Weighted Anderson clusters for a spin-(½, 1, ½) Heisenberg strip with three sites, one triangle and one square per cell

Each cell n ∈ ℤ has spins aₙ, bₙ and cₙ of lengths ½, 1 and ½ (ħ = 1), and

H = Σₙ [aₙ·bₙ + bₙ·cₙ + aₙ·cₙ + cₙ·aₙ₊₁ + cₙ·aₙ₊₂].

Bound the ground-state energy per cell, e, by sharing each coupling among its copies in a finite cluster, equally and then optimally.

Gaps come from the printed, rounded bounds.

If the translates of K add up to H, then e is at least K's lowest level. All bounds are verified and rounded outwards. On the consecutive sites c₁, a₂, b₂, c₂, a₃ (written c₁…a₃), equal shares give

K = a₂·b₂ + b₂·c₂ + a₂·c₂ + (1/2) (c₁·a₂ + c₂·a₃) + c₁·a₃.

For total spin 0, with c₁ + a₂ and c₁ + a₂ + b₂ of lengths (1, 0), (0, 1) or (1, 1), the matrix is [[−5/4, −1/2, √2/2], [−1/2, −5/4, √2/2], [√2/2, √2/2, −5/4]]. The sectors of K begin at −(6 + √17)/4 ≈ −2.531 for total spin 0 (3 multiplets), −1.796 for 1 (6), −0.559 for 2 (4) and 1.75 for 3 (1). So e ≥ −2.531.

On b₁…a₃, equal shares give

K = a₂·b₂ + (1/2) (b₁·c₁ + b₂·c₂ + c₁·a₂ + c₂·a₃) + a₂·c₂ + c₁·a₃.

The sectors of K begin at −2.175 for total spin 0 (6 multiplets), −2.242 for 1 (13), −1.895 for 2 (11), −0.544 for 3 (5) and 1.75 for 4 (1). So e ≥ −2.242.

The lowest multiplet has ⟨b₁·c₁⟩ = −0.70 and ⟨b₂·c₂⟩ = −0.57; ⟨c₁·a₂⟩ = −0.09 and ⟨c₂·a₃⟩ = −0.36. To first order, moving part of a positive coupling to a copy with a higher mean raises the level, though the joint optimum need not follow this for every copy. Optimizing and rounding gives

K = a₂·b₂ + 0.6 b₁·c₁ + 0.4 b₂·c₂ + a₂·c₂ + 0.9 c₁·a₂ + 0.1 c₂·a₃ + c₁·a₃.

The sectors of K begin at −2.19505 for total spin 0, −2.191 for 1, −2.011 for 2, −0.818 for 3 and 1.75 for 4. So e ≥ −2.196. This cluster's −2.192 in the table below uses the shares before rounding.

Matrix-product states of bond dimension χ give e ≤ −1.793 (χ = 2), −1.880 (χ = 4), −1.935 (χ = 8) and −1.943 (χ = 16 to 48). For 10 of the 17 clusters tried, picked by their results, the table has the lower bound with equal shares, that level's total spin, and the bound with optimized shares. A gap is the distance to −1.943 as a fraction of |e| ≈ 1.943.

cluster | spins | states | equal shares | total spin | gap | optimized | gap | time
c₁…a₃ | 5 | 48 | −2.531 | 0 | 30% | −2.531 | 30% | 0.01 s
b₁…a₃ | 6 | 144 | −2.242 | 1 | 15% | −2.192 | 13% | 0.02 s
a₁…a₃ | 7 | 288 | −2.239 | ½ | 15% | −2.103 | 8.2% | 0.03 s
c₁…a₄ | 8 | 576 | −2.090 | 1 | 7.6% | −1.997 | 2.8% | 0.06 s
a₁…b₃ | 8 | 864 | −2.105 | ½ | 8.3% | −2.015 | 3.7% | 0.05 s
b₁…c₃ | 8 | 864 | −2.105 | ½ | 8.3% | −2.015 | 3.7% | 0.05 s
b₁…a₄ | 9 | 1728 | −2.109 | 0 | 8.5% | −1.989 | 2.4% | 0.2 s
a₁…a₄ | 10 | 3456 | −2.098 | ½ | 8.0% | −1.982 | 2.0% | 0.4 s
c₁…a₅ | 11 | 6912 | −2.040 | 1 | 5.0% | −1.969 | 1.3% | 0.6 s
a₁…b₄ | 11 | 10368 | −2.040 | ½ | 5.0% | −1.977 | 1.7% | 1 s

So −1.969 ≤ e ≤ −1.943. The lower bound comes from the row c₁…a₅, whose shares are listed below. Optimized, c₁…a₄ already beats the −2.040 of eleven spins with equal shares. The cluster a₁…b₃, which cuts c₀·a₁, c₋₁·a₁, c₀·a₂ on the left and b₃·c₃, a₃·c₃, c₂·a₄ on the right, leaves an optimized gap of 0.072, which is 1.3 times the 0.054 of c₁…a₄, which cuts b₁·c₁, a₁·c₁, c₀·a₂ on the left and a₄·b₄, a₄·c₄, c₃·a₅ on the right.

On c₁…a₅, the rounded shares below, listed from left to right, prove e ≥ −1.969. At the optimum, some state of the lowest level gives all copies of a term one mean. The means are uncertified.

term | copies' means at equal shares | new shares | common mean at the optimum | trial state
aₙ·bₙ | −0.89, −0.75, −0.89 | 0.1, 0.51, 0.39 | −0.848 | −0.873
bₙ·cₙ | −0.89, −0.75, −0.89 | 0.39, 0.51, 0.1 | −0.848 | −0.873
aₙ·cₙ | 0.18, 0.14, 0.18 | 0.24, 0.52, 0.24 | 0.163 | 0.179
cₙ·aₙ₊₁ | −0.23, −0.09, −0.09, −0.23 | 0.03, 0.47, 0.47, 0.03 | −0.189 | −0.174
cₙ·aₙ₊₂ | −0.43, −0.24, −0.43 | 0.24, 0.52, 0.24 | −0.247 | −0.203

Periodic rings have the uncertified energies per cell −1.9449 for 3 cells (inside [−1.969, −1.943]) and −1.9550 for 4 (inside).

With coupling J on cₙ·aₙ₊₂, the cluster b₁…a₃ has these rounded best shares. The upper bounds use χ ≤ 16.

J | equal-share bound | shares of bₙ·cₙ | cₙ·aₙ₊₁ | e ≥ | e ≤
0.25 | −2.002 | 0.4, 0.6 | 0.7, 0.3 | −1.900 | −1.864
0.5 | −2.045 | 0.5, 0.5 | 0.75, 0.25 | −1.974 | −1.876
1.5 | −2.529 | 0.6, 0.4 | 0.9, 0.1 | −2.482 | −2.079
2 | −2.859 | 0.6, 0.4 | 0.8, 0.2 | −2.803 | −2.279